Overlapping pair projectors on a graph of six sites and seven bonds

Each site has d states, and Pᵢⱼ projects two sites on the pair state (i,j) = Σₖ|kk⟩/√d. Enclose the lowest eigenvalue E₀ of
  (a) H = −2P₁₂ − 2P₂₃ − 2P₃₄ − 2P₃₅ − P₄₅ − 2P₄₆ − 2P₅₆, with d = 4
  (b) H = −2P₁₂ − 3P₂₃ − P₃₄ − P₃₅ − P₄₅ − P₄₆ − P₅₆, with d = 3
  (c) H = −2P₁₂ − 2P₂₃ − 2P₃₄ − 2P₃₅ − 3P₄₅ − P₄₆ − P₅₆, with d = 5

Bounds, including intermediate ones, are rounded outwards (lower ones down, upper ones up). Percentages come from the rounded numbers as printed.

(a) Giving each term its own lowest eigenvalue, E₀ ≥ −13. Two projectors that share a site obey PP′P = P/d², so their ranges overlap by 1/d. Divide each bond's coupling into weights w for its two ends. Around one site, Σ wP is then at most the top eigenvalue of the Gram matrix with diagonal w and other entries √(ww′)/d. That matrix is diagonal plus rank one, so a number λ, no less than any w, is at least that eigenvalue if Σ w/(dλ − (d − 1)w) ≤ 1. Split −H into the left sides of
  2P₁₂ + (3/2)P₂₃ ≤ 2.25, as 2/3 + 1.5/4.5 = 1
  (1/2)P₂₃ + P₃₄ + P₃₅ ≤ 1.33, as 0.5/3.82 + 1/2.32 + 1/2.32 ≤ 0.9930
  P₃₄ + (1/2)P₄₅ + P₄₆ ≤ 1.33, as 1/2.32 + 0.5/3.82 + 1/2.32 ≤ 0.9930
  P₃₅ + (1/2)P₄₅ + P₅₆ ≤ 1.33, as 1/2.32 + 0.5/3.82 + 1/2.32 ≤ 0.9930
  P₄₆ + P₅₆ ≤ 1.25, as 1/2 + 1/2 = 1
So E₀ ≥ −7.49.

For an upper bound, take a + b with a = (1,2)(3,4)(5,6), b = (1,2)(3,5)(4,6). Two such products, drawn together, form loops, and overlap by d^(loops − pairs). Pᵢⱼ multiplies that by 1 if i and j are an odd number of steps apart on a loop, by 1/d if an even number, and by 1/d² if on different loops. So
  ⟨a|H|a⟩ = −(6 + 7/16) = −103/16
  ⟨a|b⟩ = 1/4, ⟨a|H|b⟩ = −(1/4)(10 + 1/4 + 2/16) = −83/32
  ⟨b|H|b⟩ = −(6 + 7/16) = −103/16
and ⟨H⟩ = [−103/16 + 2·(−83/32) − 103/16]/[1 + 2·(1/4) + 1] = −7.225.

Hence −7.49 ≤ E₀ ≤ −7.225, a gap of 4.1% of the trial energy's depth below the spectrum's mean (at −13/16). Numerically (uncertified) E₀ ≈ −7.3343, so the lower bound has 59% of the slack.

(b) Term by term, E₀ ≥ −10. Split −H into the left sides of
  2P₁₂ + (5/2)P₂₃ ≤ 3.04, as 2/5.12 + 2.5/4.12 ≤ 0.9975
  (1/2)P₂₃ + (1/2)P₃₄ + (1/2)P₃₅ ≤ 5/6, as 0.5/1.5 + 0.5/1.5 + 0.5/1.5 = 1
  (1/2)P₃₄ + (1/2)P₄₅ + (1/2)P₄₆ ≤ 5/6, as 0.5/1.5 + 0.5/1.5 + 0.5/1.5 = 1
  (1/2)P₃₅ + (1/2)P₄₅ + (1/2)P₅₆ ≤ 5/6, as 0.5/1.5 + 0.5/1.5 + 0.5/1.5 = 1
  (1/2)P₄₆ + (1/2)P₅₆ ≤ 2/3, as 0.5/1 + 0.5/1 = 1
So E₀ ≥ −931/150 ≥ −6.2067.

For an upper bound, take a + b + c with a = (1,2)(3,4)(5,6), b = (1,4)(2,3)(5,6), c = (1,2)(3,5)(4,6). So
  ⟨a|H|a⟩ = −(4 + 6/9) = −14/3
  ⟨a|b⟩ = 1/3, ⟨a|H|b⟩ = −(1/3)(7 + 3/9) = −22/9
  ⟨a|c⟩ = 1/3, ⟨a|H|c⟩ = −(1/3)(6 + 1/3 + 3/9) = −20/9
  ⟨b|H|b⟩ = −(4 + 6/9) = −14/3
  ⟨b|c⟩ = 1/9, ⟨b|H|c⟩ = −(1/9)(9 + 1/3) = −28/27
  ⟨c|H|c⟩ = −(4 + 6/9) = −14/3
and ⟨H⟩ = [−14/3 + 2·(−22/9) + 2·(−20/9) − 14/3 + 2·(−28/27) − 14/3]/[1 + 2·(1/3) + 2·(1/3) + 1 + 2·(1/9) + 1] = −686/123 ≤ −5.5772.

Hence −6.2067 ≤ E₀ ≤ −5.5772, a gap of 14% of the trial energy's depth below the spectrum's mean (at −10/9). Numerically E₀ ≈ −5.8562, so the lower bound has 56% of the slack.

(c) Term by term, E₀ ≥ −13. Split −H into the left sides of
  2P₁₂ + (3/2)P₂₃ ≤ 2.18, as 2/2.9 + 1.5/4.9 ≤ 0.9958
  (1/2)P₂₃ + (1/2)P₃₄ + (1/2)P₃₅ ≤ 0.7, as 0.5/1.5 + 0.5/1.5 + 0.5/1.5 = 1
  (3/2)P₃₄ + (3/2)P₄₅ + P₄₆ ≤ 1.93, as 1.5/3.65 + 1.5/3.65 + 1/5.65 ≤ 0.9990
  (3/2)P₃₅ + (3/2)P₄₅ + P₅₆ ≤ 1.93, as 1.5/3.65 + 1.5/3.65 + 1/5.65 ≤ 0.9990
So E₀ ≥ −6.74.

For an upper bound, take a + b + c with a = (1,2)(3,4)(5,6), b = (1,2)(3,5)(4,6), c = (1,2)(3,6)(4,5). So
  ⟨a|H|a⟩ = −(5 + 8/25) = −133/25
  ⟨a|b⟩ = 1/5, ⟨a|H|b⟩ = −(1/5)(8 + 3/5 + 2/25) = −217/125
  ⟨a|c⟩ = 1/5, ⟨a|H|c⟩ = −(1/5)(8 + 3/5 + 2/25) = −217/125
  ⟨b|H|b⟩ = −(5 + 8/25) = −133/25
  ⟨b|c⟩ = 1/5, ⟨b|H|c⟩ = −(1/5)(8 + 3/5 + 2/25) = −217/125
  ⟨c|H|c⟩ = −(5 + 8/25) = −133/25
and ⟨H⟩ = [−133/25 + 2·(−217/125) + 2·(−217/125) − 133/25 + 2·(−217/125) − 133/25]/[1 + 2·(1/5) + 2·(1/5) + 1 + 2·(1/5) + 1] = −6.28.

Hence −6.74 ≤ E₀ ≤ −6.28, a gap of 8.0% of the trial energy's depth below the spectrum's mean (at −13/25).